Raising a lower bound for paired electrons, a few operators at a time: 10 electrons in 7 orbitals of dinitrogen trioxide with the three bonds at N3 each 40° out of plane

Dinitrogen trioxide (N₂O₃, SMILES O=N[N+](=O)[O-], with its heavy atoms numbered from the left), with the three bonds at N3 each 40° out of plane. Bond lengths in Å: O1–N2 1.16; N2–N3 1.65; N3–O4, N3–O5 1.18. We keep 10 electrons in 7 localized RHF/6-31G orbitals, and freeze the other 28. Filled in the mean field: 1 = s(O4), 2 = σ(N2–N3–O5), 3 = sp(N3), 4 = p(N3) − p(O4) − p(O5), 5 = p(O4). Empty: 6 = p(O1) − p(N2) + p(O4) − p(O5), 7 = π*(O4–N3–O5).

We keep only the states in which every orbital is empty or holds a pair (seniority zero), so that each orbital is a pseudospin. Let b_p remove the pair from orbital p, and n_p = b_p†b_p. Operators on different orbitals commute, b_p b_p = 0 and b_p b_p† = 1 − n_p. Then H = Σ ε_p n_p + Σ_(p<q) [V_pq n_p n_q + K_pq (b_p†b_q + b_q†b_p)], where ε is the energy of a pair, V the repulsion of two pairs and K the exchange integral. It is defined by these rounded values, in millihartree, and any others are zero.
ε1 = −10287, ε2 = −8203, ε3 = −8051, ε4 = −9427, ε5 = −9710, ε6 = −6438, ε7 = −7952
V12 = 1254, V13 = 1195, V14 = 2250, V15 = 2718, V16 = 1295, V17 = 1626, V23 = 1727, V24 = 1500, V25 = 1364, V26 = 1608, V27 = 1771, V34 = 1498, V35 = 1321, V36 = 1293, V37 = 2052, V45 = 2314, V46 = 1349, V47 = 1671, V56 = 1352, V57 = 1721, V67 = 1457
K12 = 2, K13 = 2, K14 = 82, K15 = 129, K16 = 20, K17 = 34, K23 = 34, K24 = 43, K25 = 5, K26 = 110, K27 = 84, K34 = 14, K35 = 2, K36 = 21, K37 = 58, K45 = 29, K46 = 64, K47 = 108, K56 = 16, K57 = 12, K67 = 63

E₀ is the lowest energy of this H for 5 pairs. Leaving out states can only raise the energy, so a lower bound for this H is not one for the whole active space. ⟨H⟩ is linear in the moments, the expectation values of normal-ordered products. As H is real, we can take the state to be real, so that a product and its adjoint have the same moment. Minimizing ⟨H⟩ over all values of the moments that meet a chosen set of necessary conditions is a semidefinite program, and gives a lower bound (the moment or sum-of-squares hierarchy, or bootstrap).

The conditions that we impose are:
- Products of occupations have the moments of some probability distribution over determinants with 5 pairs. Any other moment has the box bounds ±0.5.
- The square O†O has ⟨O†O⟩ ≥ 0 for every real combination O of the operators in a chosen basis, so that their moment matrix ⟨A†B⟩ is positive semidefinite. The basis can hold products of b, b† and n on up to two orbitals. The matrix has a block for each change in the number of pairs: b (with nb), b† (with nb†), b†b (with 1, n and nn), bb and b†b†. A moment enters the program when it first appears in H or in a condition, so a larger basis can bring new unknowns. So we test a candidate on the known part of its matrix, leaving out the operators whose products with it are new moments.

This H is small enough to diagonalize, so we do that first. To make a trial state, we take the main kets of the exact lowest state, and optimize and round their amplitudes. This trial state, which we don't normalize, gives an upper bound. Its kets list the orbitals that hold a pair.
ψ = 200|1 2 3 4 5⟩ − 18|1 2 3 5 7⟩ − 17|1 3 4 5 6⟩ − 11|1 2 3 5 6⟩ − 10|1 3 4 5 7⟩ − 9|1 2 4 5 7⟩ − 2|1 2 3 4 6⟩ − 2|1 2 4 5 6⟩ − 2|2 3 4 5 7⟩ + 2|1 3 5 6 7⟩ − |2 3 4 5 6⟩ + |1 4 5 6 7⟩
Its energy is U ≈ −28567.494, and its correlation energy, counted from its first ket, is 30. The orbitals hold 2.00, 1.98, 2.00, 1.98, 2.00, 0.02 and 0.03 electrons, each rounded separately. By the gap we mean U minus the lower bound, and by a gain or loss a rise or fall of the lower bound. We also use E₀ to judge our progress and decide when to stop.

We start with these operators in the basis:
Block b†: b1†, b2†, b3†, b4†, b5†, b6†, b7†
The bound is then −28619.3.

At each step we look for single operators or small groups that would rule out the current minimizer, and shortlist them, mainly by cheap estimates that use ψ. We try each candidate by solving again, and keep the one that raises the bound most per operator. Those that we show or work through are picked afterwards: the winner, and a sample that favours large gains and violations. Choices are made before rounding, and ties or very near ties are broken arbitrarily. Gains, losses and computed bounds follow from the rounded gaps, so a very small gain or loss shows as zero. Moments, matrix entries, weights and other diagnostics are each rounded from unrounded values, so they can disagree in the last digits, or show as zero when small. Numbers are computed in floating point unless they are called proved. Proved bounds are rounded outwards, and the windows between them come from the printed numbers, as do percentages. By the minimizer we mean the optimal moments, taken near their analytic centre if they aren't unique.

In tables, O combines the new operators, and perhaps some already in the basis, so that its square has a negative average at the minimizer.

Step 1. The gap is 51.8. We try 14 candidates, and show 7.
add | O | ⟨O†O⟩ | in ψ | gain
1, n6, b6†b7 | b6†b7 + 0.8 n6 + 0.3 | −1.0 | 0.13 | 47.1
n6, b6†b7 | n6 + b6†b7 | −1.0 | 0.04 | 47.1
b7†b6, n7 | b7†b6 + n7 | −1.0 | 0.04 | 46.9
b6, b7 | b6 + b7 | −1.0 | 0.04 | 46.2
n6b7† | n6b7† + 0.4 b6† | −0.24 | 0.18 | 32.5
n6b7†, n7b6† | n6b7† + n7b6† | −1.0 | 0.04 | 47.4
n7b6† | n7b6† + 0.4 b7† | −0.24 | 0.18 | 37.1
We keep n7b6†.

The dual solution is a certificate: it writes ⟨H⟩ as the bound plus nonnegative terms, such as weighted squares. A term's slack is its value in ψ, so the slacks add up to the gap and show where the bound, or ψ, falls short. In a tight certificate, an operator's square can therefore have a large weight only if the operator nearly annihilates ψ. A certificate's split into squares isn't unique, so squares that we quote in different places can come from different splits. If a square averages to −v at the minimizer, forcing it up to zero should raise the bound by about kv²/2, where k is its stiffness. A new operator often gains more than that, since it allows other squares too. One extra solve gives the stiffness of every square: 1/k = gᵀ(∇²Φ)⁻¹g, where g is the gradient of that average with respect to the independent moments, and Φ = −μ Σ log det is the interior-point solver's barrier, summed over the blocks and scalar inequalities, at the central path's point with μ = gap/200. These estimates can be a poor guide, so we leave them out at steps where box bounds account for much of the gap, and out of a step's table, or its set of worked examples, if that has an estimate far above the gap.

Step 2. The gap is 14.72. We try 20 candidates, and show 7.
Terms with most slack, taking at most one from each block: the square of n7b6† + 0.54 b4† + 0.32 b2† + 0.27 b7† + … with weight 247 has 13.6.
The minimizer has ⟨n7b4†b6⟩ = 0.0180 (0.000 in ψ; coefficient 0 in ⟨H⟩), ⟨n4⟩ = 0.9828, ⟨n6⟩ = 0.004, ⟨n7⟩ = 0.0268, ⟨n4n6⟩ = 0.0039, ⟨n4n7⟩ = 0.0096, ⟨n6n7⟩ = 0.0004, ⟨b4†b6⟩ = −0.051 and ⟨n4n6n7⟩ = 0.0004. For O = b4† − n7b6† + 0.7 b6† − 0.6 n4b6†,
⟨O†O⟩ = [1 − ⟨n4⟩] + [⟨n7⟩ − ⟨n6n7⟩] + 0.49[1 − ⟨n6⟩] + 0.36[⟨n4⟩ − ⟨n4n6⟩] − 2⟨n7b4†b6⟩ + 0.2⟨b4†b6⟩ − 1.4[⟨n7⟩ − ⟨n6n7⟩] + 1.2[⟨n4n7⟩ − ⟨n4n6n7⟩] − 0.84[⟨n4⟩ − ⟨n4n6⟩] = 0.8840 (diagonal) − 0.8944 (cross terms) = −0.0104, against 0.015 in ψ.
Adding n4b6† would bring in 5 new moments, and give the enlarged matrix the lowest eigenvalue −0.0041, whose eigenvector's square has stiffness 230000, which suggests a gain of 1.9. It gains 2.34.
Other candidates:
add | lowest eigenvector of the enlarged matrix | eigenvalue −v | eigenvector's square in ψ | k | kv²/2 | gain
n4, b4†b6, n7 | 0.9 b4†b6 − 0.4 n7 + 0.05 n4 | −0.012 | 0.0026 | 66000 | 4.8 | 2.03
b7†b4, b7†b6, n7 | 0.7 b7†b6 + 0.7 n7 + 0.1 b7†b4 | −0.16 | 0.011 | 1300 | 17 | 11.07
b7†b6, n7 | 0.7 b7†b6 + 0.7 n7 | −0.15 | 0.021 | 1400 | 16 | 9.81
n6b3† | 0.8 n6b3† + 0.5 b3† − 0.4 n7b6† + … | −0.0047 | 0.0024 | 89000 | 1.0 | 0.93
n6b7† | 0.7 n6b7† + 0.7 n7b6† + 0.1 b7† + 0.1 b6† | −0.17 | 0.047 | 820 | 12 | 10.35
b4b7, b6b7 | 0.8 b6b7 − 0.6 b4b7 | −0.014 | 0.0023 | 30000 | 2.9 | 2.83
We keep n6b7†.

Step 3. The gap is 4.37. We try 21 candidates, and show 7.
The off-diagonal moments that lower the minimizer's energy most, relative to ψ, are ⟨b4†b7⟩ = −0.105 (−0.089 in ψ; coefficient 216 in ⟨H⟩, counting every term with this moment), ⟨b2†b7⟩ = −0.064 (−0.049 in ψ; coefficient 168 in ⟨H⟩) and ⟨b6†b7⟩ = −0.005 (0.009 in ψ; coefficient 126 in ⟨H⟩).
The minimizer has ⟨n2n7⟩ = 0.0028 (0.010 in ψ), ⟨n2⟩ = 0.9881, ⟨n6⟩ = 0.02, ⟨n7⟩ = 0.0112, ⟨b2†b6⟩ = −0.087 and ⟨n7b2†b6⟩ = 0.000. For O = b2† − 0.8 n7b2† + 0.1 b6†,
⟨O†O⟩ = [1 − ⟨n2⟩] + 0.64[⟨n7⟩ − ⟨n2n7⟩] + 0.01[1 − ⟨n6⟩] − 1.6[⟨n7⟩ − ⟨n2n7⟩] + 0.2⟨b2†b6⟩ − 0.16⟨n7b2†b6⟩ = 0.0119 + 0.0054 + 0.0098 − 0.0134 − 0.0174 + 0.0000 = −0.0037, against 0.00040 in ψ.
Adding n7b2† would bring in 4 new moments, and give eigenvalue −0.0026 and stiffness 9800, so we expect 0.03. It gains 0.03. The new minimizer satisfies this square mainly by moving ⟨n7⟩ from 0.0112 to 0.0071.
Other candidates:
add | eigenvector | −v | in ψ | k | kv²/2 | gain
b6†b4, n6, b6†b7 | 0.9 b6†b7 + 0.4 n6 + 0.1 b6†b4 | −0.013 | 0.0083 | 31000 | 2.6 | 1.73
n2b5† | 0.8 n2b5† + 0.5 b5† − 0.2 b2† | −0.00038 | 0.00010 | 810000 | 0.06 | 0.02
n6b2† | 0.8 b2† − 0.5 n6b2† + 0.05 b7† + 0.03 b6† + … | −0.0025 | 0.00018 | 360000 | 1.1 | 0.71
n6b4† | 0.8 b4† − 0.5 n6b4† + 0.09 b7† − 0.03 n6b7† + … | −0.0068 | 0.00024 | 72000 | 1.7 | 0.70
n6b4†, n7b4† | 0.6 n7b4† + 0.6 b4† − 0.5 n6b4† + 0.1 b7† + … | −0.012 | 0.0004 | 10000 | 0.72 | 0.70
b4†b6†, b6†b7† | b4†b6† + 0.1 b6†b7† | −0.011 | 0.0002 | 28000 | 1.7 | 0.70
We keep n6b2†.

Step 4. The gap is 3.66. We try 19 candidates, and show 8.
Terms with most slack: the square of n7b6† + 0.94 b4† + 0.54 n6b7† + 0.52 n6b2† + … with weight 82 has 2.6.
(a) The minimizer has ⟨n7⟩ = 0.006 (0.013 in ψ), ⟨b4†b7⟩ = −0.106 (−0.089 in ψ; coefficient 216 in ⟨H⟩) and ⟨n4n7⟩ = 0.006. For O = n7b4† + 0.1 b7†,
⟨O†O⟩ = [⟨n7⟩ − ⟨n4n7⟩] + 0.01[1 − ⟨n7⟩] + 0.2⟨b4†b7⟩ = 0.0000 + 0.0099 − 0.0212 = −0.0113, against 0.0001 in ψ.
Adding n7b4† would bring in 5 new moments, and give eigenvalue −0.018 and stiffness 3100, so we expect 0.50. It gains 0.34.
(b) The minimizer has ⟨n6⟩ = 0.0227 (0.010 in ψ), ⟨n4⟩ = 0.985, ⟨n4n6⟩ = 0.0077 and ⟨n6b4†b7⟩ = −0.002. For O = b4† − 0.7 n6b4† + 0.1 b7†,
⟨O†O⟩ = [1 − ⟨n4⟩] + 0.49[⟨n6⟩ − ⟨n4n6⟩] + 0.01[1 − ⟨n7⟩] − 1.4[⟨n6⟩ − ⟨n4n6⟩] + 0.2⟨b4†b7⟩ − 0.14⟨n6b4†b7⟩ = 0.0150 + 0.0074 + 0.0099 − 0.0210 − 0.0212 + 0.0003 = −0.0096, against 0.0004 in ψ.
Adding n6b4† would bring in the new moments ⟨n6b1†b4⟩, ⟨n6b3†b4⟩ and ⟨n6b4†b5⟩, and give eigenvalue −0.0069 and stiffness 97000, so we expect 2.3. It gains 0.93.
(c) For O = b4†b7 + 0.1 n4,
⟨O†O⟩ = [⟨n7⟩ − ⟨n4n7⟩] + 0.01⟨n4⟩ + 0.2⟨b4†b7⟩ = 0.0000 + 0.0099 − 0.0212 = −0.0113, against 0.0001 in ψ.
Adding n4 and b4†b7 would give eigenvalue −0.011 and stiffness 7700, so we expect 0.47. They gain 0.33.
Gains from other candidates: b6†b4, n6 and b6†b7 → 1.54; b4, b6 and b7 → 0.56; n7b2† → 0.03; b2†b6† and b4†b6† → 0.93; b4†b6† and b6†b7† → 0.93.
We keep n6b4†. To see why n6b4† and b6† go together, note that n6b4†|1 2 3 5 6⟩ = b6†|1 2 3 4 5⟩. These kets have amplitudes −11 and 200 in ψ, so they cancel in n6b4† + 0.055 b6†. Its square averages to 0.000082 in ψ, against 0.0031 for n6b4† alone. The new certificate has n6b4† in the square of n6b4† − 0.53 b4† + 0.11 n6b7† + 0.03 b6† + …, with weight 1985, and its cross terms with n6b4† supply 125 of the coefficient 128 of ⟨b4†b6⟩ in ⟨H⟩.

Step 5. The gap is 2.729. We try 20 candidates, and show 6.
The minimizer has ⟨b6†b7⟩ = −0.013 (0.009 in ψ; coefficient 126 in ⟨H⟩). For A = n6, B = b6†b7 and C = b6†b2,
⟨A†A⟩ = ⟨n6⟩ = 0.012
⟨A†B⟩ = ⟨b6†b7⟩ = −0.013, ⟨B†B⟩ = ⟨n7⟩ − ⟨n6n7⟩ = 0.014
⟨A†C⟩ = ⟨b2†b6⟩ = −0.09, ⟨B†C⟩ = ⟨b2†b7⟩ − ⟨n6b2†b7⟩ = −0.05, ⟨C†C⟩ = ⟨n2⟩ − ⟨n2n6⟩ = 0.98
So O = A + 0.8B + 0.1C has ⟨O†O⟩ = −0.016, against 0.019 in ψ.
Adding b6†b2, n6 and b6†b7 would give eigenvalue −0.010 and stiffness 56000, so we expect 2.8, except that a gain can't exceed the gap. They gain 0.945.
Other candidates:
add | eigenvector | −v | in ψ | k | kv²/2 | gain
b6†b4, n6, b6†b7 | 0.7 b6†b7 + 0.7 n6 + 0.1 b6†b4 | −0.012 | 0.010 | 38000 | 2.7 | 1.073
b7†b2, b7†b6, n7 | 0.8 b7†b6 + 0.6 n7 + 0.1 b7†b2 | −0.010 | 0.011 | 60000 | 3.0 | 0.963
b7†b4, b7†b6, n7 | 0.7 n7 + 0.7 b7†b6 + 0.1 b7†b4 | −0.012 | 0.010 | 37000 | 2.7 | 1.069
b4, b6, b7 | 0.7 b7 + 0.7 b6 + 0.1 b4 | −0.012 | 0.010 | 32000 | 2.3 | 0.909
n3b1† | 0.8 n3b1† + 0.5 b1† − 0.3 b3† | −0.00031 | 0.000017 | 1300000 | 0.062 | 0.006
We keep b6†b4, n6 and b6†b7. Note that b6†b7|1 2 3 5 7⟩ = b6†b4|1 2 3 4 5⟩. These kets have amplitudes −18 and 200 in ψ, so they cancel in b6†b7 + 0.09 b6†b4. Its square averages to 0.0046 in ψ, against 0.012 for b6†b7 alone. The new certificate has b6†b4 in the square of b6†b7 + 0.95 n6 + 0.14 b6†b4, with weight 51.

Step 6. The gap is 1.656. We try 31 candidates, and show 9.
Slack in each block or other part of the certificate, leaving out any that rounds to zero: determinants 0.09, b†b 1.01, b† 0.56.
(a) The minimizer has ⟨n2n6⟩ = 0.0007 (0.0032 in ψ), ⟨n4n6⟩ = 0.006 and ⟨n6b2†b4⟩ = 0.0050. For O = n6b2 − 0.6 n6b4,
⟨O†O⟩ = ⟨n2n6⟩ + 0.36⟨n4n6⟩ − 1.2⟨n6b2†b4⟩ = 0.0007 + 0.0022 − 0.0060 = −0.0031, against 0.00032 in ψ.
Adding n6b2 and n6b4 would give eigenvalue −0.0024 and stiffness 11000, so we expect 0.032. They gain 0.008.
(b) The minimizer has ⟨b6†b7⟩ = −0.001 (0.009 in ψ; coefficient 126 in ⟨H⟩). For A = n6, B = b6†b7, C = b6†b2 and D = b6†b4,
⟨A†A⟩ = ⟨n6⟩ = 0.009
⟨A†B⟩ = ⟨b6†b7⟩ = −0.0006, ⟨B†B⟩ = ⟨n7⟩ − ⟨n6n7⟩ = 0.013
⟨A†C⟩ = ⟨b2†b6⟩ = −0.090, ⟨B†C⟩ = ⟨b2†b7⟩ − ⟨n6b2†b7⟩ = −0.053, ⟨C†C⟩ = ⟨n2⟩ − ⟨n2n6⟩ = 0.99
⟨A†D⟩ = ⟨b4†b6⟩ = −0.055, ⟨B†D⟩ = ⟨b4†b7⟩ − ⟨n6b4†b7⟩ = −0.090, ⟨C†D⟩ = ⟨b2†b4⟩ − ⟨n6b2†b4⟩ = 0.00, ⟨D†D⟩ = ⟨n4⟩ − ⟨n4n6⟩ = 0.98
So O = A + 0.8B + 0.1C + 0.1D has ⟨O†O⟩ = −0.016, against 0.0037 in ψ.
Adding b6†b2 would give eigenvalue −0.010 and stiffness 54000, so we expect 2.7, except that a gain can't exceed the gap. It gains 0.937.
(c) For A = n2b5† and B = b2†,
⟨A†A⟩ = ⟨n2⟩ − ⟨n2n5⟩ = 0
⟨A†B⟩ = ⟨b2†b5⟩ = 0.00176, ⟨B†B⟩ = 1 − ⟨n2⟩ = 0.0111
So O = A − 0.2B has ⟨O†O⟩ = −0.00026, against 0.00015 in ψ.
Adding n2b5† would bring in 8 new moments, and give eigenvalue −0.00044 and stiffness 350000, so we expect 0.034. It gains 0.001.
Gains from other candidates: b6†b1 → 0.020; b6†b3 → 0.190; n6n7 → 0.023; n2b4† → 0.009; n4b2† → 0.009; n7b2† → 0.013.
We keep b6†b2. Note that n6|1 3 4 5 6⟩ = b6†b2|1 2 3 4 5⟩. These kets have amplitudes −17 and 200 in ψ, so they cancel in n6 + 0.085 b6†b2. Its square averages to 0.0032 in ψ, against 0.010 for n6 alone. The new certificate has b6†b2 in the square of n6 + 0.61 b6†b7 + 0.12 b6†b2 + 0.11 b6†b4, with weight 80.

Step 7. The gap is 0.719. We try 24 candidates, and show 9.
Terms with most slack: the square of b1† + 0.77 b5† + 0.73 b3† + 0.65 n6b4† + … with weight 394 has 0.28; the square of n6 + 0.61 b6†b7 + 0.12 b6†b2 + 0.11 b6†b4 with weight 80 has 0.13.
Off the diagonal, the energy is lowered most by ⟨b4†b7⟩ = −0.0913 (−0.0888 in ψ; coefficient 216 in ⟨H⟩), ⟨b3†b7⟩ = −0.048 (−0.044 in ψ; coefficient 116 in ⟨H⟩), ⟨b1†b7⟩ = −0.014 (−0.010 in ψ; coefficient 68 in ⟨H⟩) and ⟨b2†b6⟩ = −0.0854 (−0.0842 in ψ; coefficient 220 in ⟨H⟩).
add | eigenvector | −v | in ψ | k | kv²/2 | gain
b6†b1 | 0.8 n6 + 0.5 b6†b7 + 0.1 b6†b2 + 0.014 b6†b1 + … | −0.00019 | 0.0012 | 1600000 | 0.029 | 0.020
b6†b3 | 0.8 b6†b7 + 0.6 n6 + 0.1 b6†b4 + 0.05 b6†b3 + … | −0.0018 | 0.00032 | 270000 | 0.44 | 0.163
n3b1† | 0.8 n3b1† + 0.5 b1† − 0.4 b3† | −0.00036 | 0.000021 | 800000 | 0.052 | 0.020
n6b1† | 0.9 b1† − 0.5 n6b1† + … | −0.00013 | 0.000016 | 10000000 | 0.085 | 0.068
n7b2† | 0.8 n7b2† + 0.4 b2† + 0.4 n6b2† + 0.07 b6† + … | −0.00046 | 0.00027 | 100000 | 0.011 | 0.010
n6b3† | 0.8 b3† − 0.5 n6b3† + 0.04 b7† + … | −0.00020 | 0.000013 | 410000 | 0.008 | 0.020
n7b3† | 0.9 b3† − 0.5 n7b3† + … | −0.00014 | 0.000022 | 5800000 | 0.057 | 0.051
n7b4† | 0.8 n7b4† + 0.4 n6b4† + 0.4 b4† + 0.1 b7† + … | −0.00054 | 0.00037 | 40000 | 0.006 | 0.007
b1†b6†, b2†b6† | b1†b6† − 0.3 b2†b6† | −0.00019 | 0.000011 | 5200000 | 0.094 | 0.068
We keep b6†b3.

Step 8. The gap is 0.556. We try 23 candidates, and show 8.
add | eigenvector | −v | in ψ | k | kv²/2 | gain
1, b4†b7 | 0.9 b4†b7 + 0.3 b6†b7 − 0.07 n6 + 0.09 + … | −0.00042 | 0.00038 | 180000 | 0.016 | 0.013
n6n7 | 0.8 n6 − 0.5 n6n7 − 0.2 b6†b7 + 0.06 b6†b2 + … | −0.000061 | 0.00010 | 130000 | <0.001 | 0.000
n6b1† | 0.9 b1† − 0.5 n6b1† + … | −0.00012 | 0.000013 | 11000000 | 0.079 | 0.052
n2b5† | 0.8 n2b5† + 0.5 b5† − 0.2 b2† − 0.04 n6b2† | −0.00044 | 0.00013 | 180000 | 0.017 | 0.003
n4b6† | 0.9 n6b4† + 0.3 n4b6† + 0.3 n7b6† − 0.2 b6† + … | −0.00033 | 0.00025 | 1100000 | 0.060 | 0.072
n7b4† | 0.8 n7b4† + 0.4 n6b4† + 0.4 b4† + 0.1 b7† + … | −0.00035 | 0.00036 | 48000 | 0.003 | 0.000
n6b5† | 0.9 b5† − 0.5 n6b5† + … | −0.000040 | 0.000050 | 13000000 | 0.010 | 0.012
b1†b6†, b2†b6† | b1†b6† − 0.3 b2†b6† | −0.00018 | 0.000009 | 5400000 | 0.087 | 0.052
We keep n4b6†. The new certificate has n4b6† in the square of n6b4† + 0.21 n4b6† − 0.16 b6† + 0.16 n7b6†, with weight 410.

Step 9. The gap is 0.484. We try 27 candidates, and show 9.
Slack by part: determinants 0.086, b†b 0.036, b† 0.362.
(a) The minimizer has ⟨b2†b6⟩ = −0.0858 (−0.0842 in ψ; coefficient 220 in ⟨H⟩) and ⟨n7b2†b6⟩ = −0.0018 (−0.0011 in ψ; coefficient 0 in ⟨H⟩). For A = n6b2†, B = n2b6† and C = n7b6†,
⟨A†A⟩ = ⟨n6⟩ − ⟨n2n6⟩ = 0.007490
⟨A†B⟩ = ⟨b2†b6⟩ = −0.08580, ⟨B†B⟩ = ⟨n2⟩ − ⟨n2n6⟩ = 0.9868
⟨A†C⟩ = ⟨n7b2†b6⟩ = −0.00177, ⟨B†C⟩ = ⟨n2n7⟩ − ⟨n2n6n7⟩ = 0.0104, ⟨C†C⟩ = ⟨n7⟩ − ⟨n6n7⟩ = 0.0128
So O = A + 0.086B + 0.07C has ⟨O†O⟩ = −0.000029, against 0.000035 in ψ.
Adding n2b6† would bring in 5 new moments, and give eigenvalue −0.00012 and stiffness 9800000, so we expect 0.071. It gains 0.064.
(b) The minimizer has ⟨n6b2†b5⟩ = 0.0013 (0.0008 in ψ; coefficient 0 in ⟨H⟩). For A = b5†b2 and B = n6,
⟨A†A⟩ = ⟨n2⟩ − ⟨n2n5⟩ = 0
⟨A†B⟩ = ⟨n6b2†b5⟩ = 0.0013, ⟨B†B⟩ = ⟨n6⟩ = 0.011
So O = A − 0.1B has ⟨O†O⟩ = −0.00015, against 0.000035 in ψ.
Adding b5†b2 would bring in 4 new moments, and give eigenvalue −0.00015 and stiffness 600000, so we expect 0.007. It gains 0.002.
Gains from other candidates: n4, b4†b6 and b4†b7 → 0.039; n4n6 → 0.042; n7b2† → 0.001; n4b7† → 0.030; n7b5† → 0.027; b1†b6† and b2†b6† → 0.046; b1†b6† and b6†b7† → 0.046.
We keep n2b6†.

Step 10. The gap is 0.420. We try 30 candidates, and show 8.
(a) The minimizer has ⟨n2b6†b7⟩ = 0.0080 (0.0053 in ψ; coefficient 0 in ⟨H⟩). For A = n2n6, B = b6†b7 and C = b6†b2,
⟨A†A⟩ = ⟨n2n6⟩ = 0.0033
⟨A†B⟩ = ⟨n2b6†b7⟩ = 0.0080, ⟨B†B⟩ = ⟨n7⟩ − ⟨n6n7⟩ = 0.0128
⟨A†C⟩ = 0, ⟨B†C⟩ = ⟨b2†b7⟩ − ⟨n6b2†b7⟩ = −0.048, ⟨C†C⟩ = ⟨n2⟩ − ⟨n2n6⟩ = 0.99
So O = A − 0.6B − 0.03C has ⟨O†O⟩ = −0.0025, against 0.00039 in ψ.
Adding n2n6 would give eigenvalue −0.0023 and stiffness 16000, so we expect 0.042. It gains 0.062.
(b) The minimizer has ⟨n6⟩ = 0.01071 (0.01036 in ψ) and ⟨b1†b2⟩ = 0.0013 (0.0009 in ψ; coefficient 4 in ⟨H⟩). For A = b1†b6† and B = b2†b6†,
⟨A†A⟩ = 1 − ⟨n1⟩ − ⟨n6⟩ + ⟨n1n6⟩ = 0
⟨A†B⟩ = ⟨b1†b2⟩ − ⟨n6b1†b2⟩ = 0.00067, ⟨B†B⟩ = 1 − ⟨n2⟩ − ⟨n6⟩ + ⟨n2n6⟩ = 0.0023
So O = A − 0.3B has ⟨O†O⟩ = −0.00020, against 0.000024 in ψ.
Adding b1†b6† and b2†b6† would give eigenvalue −0.00018 and stiffness 5400000, so we expect 0.087. They gain 0.045.
(c) The minimizer has ⟨n6⟩ = 0.01071 (0.01036 in ψ). For A = b1†, B = n6b1† and C = b7†,
⟨A†A⟩ = 1 − ⟨n1⟩ = 0.00025
⟨A†B⟩ = ⟨n6⟩ − ⟨n1n6⟩ = 0.00025, ⟨B†B⟩ = ⟨n6⟩ − ⟨n1n6⟩ = 0.00025
⟨A†C⟩ = ⟨b1†b7⟩ = −0.0139, ⟨B†C⟩ = ⟨n6b1†b7⟩ = 0.000, ⟨C†C⟩ = 1 − ⟨n7⟩ = 0.99
So O = A − 0.7B + 0.01C has ⟨O†O⟩ = −0.00016, against 0.000003 in ψ.
Adding n6b1† would bring in the new moments ⟨n6b1†b3⟩ and ⟨n6b1†b5⟩, and give eigenvalue −0.00012 and stiffness 11000000, so we expect 0.079. It gains 0.045.
Gains from other candidates: b7, n2b6 and n4b6 → 0.050; n2b5† → 0.007; n2b7† → 0.043; n7b2† → 0.004; n7b3† → 0.040.
We keep n2n6. The new certificate has n2n6 in the square of n6 + 0.74 b6†b7 − 0.4 n2n6 + 0.12 b6†b2 + …, with weight 164.

Step 11. The gap is 0.358. We try 29 candidates, and show 10.
Slack by part: determinants 0.081, b†b 0.043, b† 0.234.
add | eigenvector | −v | in ψ | k | kv²/2 | gain
n4, b4†b6, b4†b7 | 0.7 b4†b7 + 0.7 b4†b6 + 0.1 n4 + … | −0.0014 | 0.00004 | 56000 | 0.055 | 0.054
n4n6 | 0.7 b6†b7 − 0.7 n4n6 + 0.2 n6 + 0.1 n2n6 + … | −0.0011 | 0.00009 | 81000 | 0.049 | 0.060
n6n7 | 0.8 n6 − 0.4 n2n6 − 0.4 n6n7 + 0.1 b6†b7 + … | −0.000050 | 0.000052 | 1900000 | 0.002 | 0.004
n6b1† | 0.9 b1† − 0.5 n6b1† + … | −0.00012 | 0.000011 | 11000000 | 0.079 | 0.041
n2b5† | 0.8 n2b5† + 0.5 b5† − 0.2 b2† + … | −0.00041 | 0.00012 | 190000 | 0.016 | 0.005
n2b7† | 0.6 b6† − 0.6 n2b6† + 0.3 n2b7† − 0.3 b7† + … | −0.000035 | 0.0000028 | 9200000 | 0.006 | 0.007
n7b2† | 0.6 n7b2† − 0.6 b2† − 0.6 n6b2† − 0.07 n2b6† + … | −0.00013 | 0.000002 | 440000 | 0.004 | 0.005
n4b5†, n6b5†, n7b5† | 0.7 n7b5† − 0.4 b5† − 0.4 n6b5† − 0.4 n4b5† + … | −0.00023 | 0.000031 | 1100000 | 0.029 | 0.034
n7b4† | 0.8 n7b4† + 0.4 b4† + 0.4 n6b4† + 0.1 n4b6† + … | −0.00039 | 0.000055 | 360000 | 0.027 | 0.023
b1†b6†, b2†b6† | b1†b6† − 0.3 b2†b6† | −0.00017 | 0.000009 | 5500000 | 0.079 | 0.041
We keep n4n6. The new certificate has n4n6 in the square of n6 − 0.61 n2n6 + 0.37 b6†b7 − 0.22 n4n6 + …, with weight 702.

Step 12. The gap is 0.298. We try 28 candidates, and show 8.
Terms with most slack: the square of b1† + 0.86 b5† + 0.5 b3† + 0.18 b4† + … with weight 683 has 0.15; the square of n6 − 0.59 n2n6 + 0.44 b6†b7 − 0.19 n4n6 + … with weight 668 has 0.042.
add | eigenvector | −v | in ψ | k | kv²/2 | gain
n1, b1†b3, n1n3 | 0.9 b1†b3 − 0.3 n1 + 0.3 n1n3 | −0.00021 | 0.000012 | 740000 | 0.016 | 0.005
n3b1† | 0.8 n3b1† + 0.5 b1† − 0.3 b3† | −0.00031 | 0.000019 | 320000 | 0.015 | 0.005
n6b1† | 0.9 b1† − 0.5 n6b1† + … | −0.00011 | 0.000010 | 11000000 | 0.067 | 0.026
n2b4† | 0.6 n2b4† − 0.5 b4† − 0.5 n6b4† − 0.2 b6† + … | −0.000093 | 0.0000087 | 1600000 | 0.007 | 0.005
n7b3† | 0.9 b3† − 0.5 n7b3† + … | −0.00011 | 0.000011 | 8300000 | 0.050 | 0.047
n7b4† | 0.8 n7b4† + 0.4 n6b4† + 0.4 b4† + 0.2 n4b6† + … | −0.00022 | 0.000052 | 340000 | 0.008 | 0.006
n6b5† | 0.9 b5† − 0.5 n6b5† + … | −0.000033 | 0.000041 | 9500000 | 0.005 | 0.003
b1†b6†, b2†b6† | b1†b6† − 0.2 b2†b6† | −0.00017 | 0.000007 | 5200000 | 0.075 | 0.026
We keep n7b3†. The new certificate has n7b3† in the square of n7b3† − b3† + …, with weight 342.

Step 13. The gap is 0.251. We try 27 candidates, and show 10.
Slack by part: determinants 0.019, b†b 0.043, b† 0.189.
(a) The minimizer has ⟨n2b4†b6⟩ = −0.0533 (−0.0537 in ψ; coefficient 0 in ⟨H⟩). For A = b4†, B = n2b4†, C = b6† and D = n2b6†,
⟨A†A⟩ = 1 − ⟨n4⟩ = 0.011278
⟨A†B⟩ = ⟨n2⟩ − ⟨n2n4⟩ = 0.011215, ⟨B†B⟩ = ⟨n2⟩ − ⟨n2n4⟩ = 0.011215
⟨A†C⟩ = ⟨b4†b6⟩ = −0.05391, ⟨B†C⟩ = ⟨n2b4†b6⟩ = −0.05328, ⟨C†C⟩ = 1 − ⟨n6⟩ = 0.98934
⟨A†D⟩ = ⟨n2b4†b6⟩ = −0.05328, ⟨B†D⟩ = ⟨n2b4†b6⟩ = −0.05328, ⟨C†D⟩ = ⟨n2⟩ − ⟨n2n6⟩ = 0.98699, ⟨D†D⟩ = ⟨n2⟩ − ⟨n2n6⟩ = 0.98699
So O = A − B + 0.3C − 0.3D has ⟨O†O⟩ = −0.00010, against 0.000024 in ψ.
Adding n2b4† would bring in 7 new moments, and give eigenvalue −0.000091 and stiffness 1500000, so we expect 0.006. It gains 0.004.
(b) The minimizer has ⟨n6⟩ = 0.01066 (0.01036 in ψ). For A = b1†, B = n6b1† and C = b7†,
⟨A†A⟩ = 1 − ⟨n1⟩ = 0.00023
⟨A†B⟩ = ⟨n6⟩ − ⟨n1n6⟩ = 0.00023, ⟨B†B⟩ = ⟨n6⟩ − ⟨n1n6⟩ = 0.00023
⟨A†C⟩ = ⟨b1†b7⟩ = −0.0132, ⟨B†C⟩ = ⟨n6b1†b7⟩ = 0.000, ⟨C†C⟩ = 1 − ⟨n7⟩ = 0.99
So O = A − 0.7B + 0.01C has ⟨O†O⟩ = −0.00014, against 0.000003 in ψ.
Adding n6b1† would bring in the new moments ⟨n6b1†b3⟩, ⟨n6n7b1†b3⟩ and ⟨n6b1†b5⟩, and give eigenvalue −0.00011 and stiffness 9900000, so we expect 0.060. It gains 0.022.
Gains from other candidates: n6n7 → 0.006; n2b1† → 0.002; n4b1† and n6b1† → 0.024; n4b2† → 0.004; n2b5† → 0.002; n6b3† → 0.002; n7b4† → 0.004; b1†b6† and b2†b6† → 0.022.
We keep n6b1†.

With 15 operators added, the bound is −28567.723 and the gap is 0.229. We stop here, because little is left to gain in this way.

Gains from completing one block: b†b → 0.099; b → 0.098; b† → 0.063; bb → 0.000; b†b† → 0.061.
Putting every allowed operator into the basis would leave a gap of 0.130.

A cheaper search takes the candidate with the highest score per operator at each step, without trying the others. Let −v be the lowest eigenvalue that the candidate's block would have at the minimizer, and s the average in ψ of that eigenvector's square. From the same start, each score picks up to 13 operators, and stops sooner if it finds no candidate that fits. These are its picks, and the gap after each:
By the violation v: n6b7† and n7b6† → 4.37; n6b4† → 3.67; n7b2† → 3.50; n6b2† → 2.728; b7†b4, b7†b6 and n7 → 1.649; b7†b2 → 0.693; n7b4† → 0.657; b7†b3 → 0.542; n2b7† → 0.430; n4b6† → 0.348.
By the relative violation v/(v + s): n3b1† → 51.8; n3b7† → 51.8; n3b5† → 51.8; n4b3† → 51.7; n4b7† → 51.7; n2b5† → 51.7; n2b3† → 51.7; n2b1† → 51.7; n7b1† → 51.7; n7b3† → 51.7; n7b4† → 51.7; n2b4† → 51.1; n2b7† → 50.8.
By their product v²/(v + s): n6b7† and n7b6† → 4.37; n6b4† → 3.67; n7b2† → 3.50; n6b2† → 2.728; b7†b4, b7†b6 and n7 → 1.649; b7†b2 → 0.693; n7b4† → 0.657; b7†b3 → 0.542; n3b1† → 0.530; n3b6† → 0.529.
The search above left 0.298 after 13 operators.

The sum-of-squares certificate for the conditions that we chose, rounded to rational numbers and verified in exact arithmetic, proves E₀ ≥ −28567.724. These are some of its main squares:
weight | operator | slack
3830 | n6b1† − 0.53 b1† + 0.04 n6b4† + … | 0.016
2001 | n6b2† − 0.59 b2† + 0.1 n2b6† + 0.07 n6b7† + … | 0.003
1784 | n6b4† − 0.55 b4† + 0.11 n6b7† + 0.06 n4b6† + … | 0.011
1388 | b3† − 0.24 n7b3† + 0.04 b7† + … | 0.018
990 | b1† + 0.13 b5† + 0.04 b4† + … | 0.027
535 | n6 − 0.56 n2n6 + 0.43 b6†b7 − 0.2 n4n6 + … | 0.033
Note that n6b2†|1 3 4 5 6⟩ = n2b6†|1 2 3 4 5⟩. These kets have amplitudes −17 and 200 in ψ, so they cancel in n6b2† + 0.085 n2b6†. Its square averages to 0.000007 in ψ, against 0.0072 for n6b2† alone.

With the trial state, we have proved −28567.724 ≤ E₀ ≤ −28567.494, a window of 0.230, or 0.77% of ψ's correlation energy. Our earlier diagonalization gave E₀ ≈ −28567.624, so the lower bound is off by 0.100 and the upper by 0.130.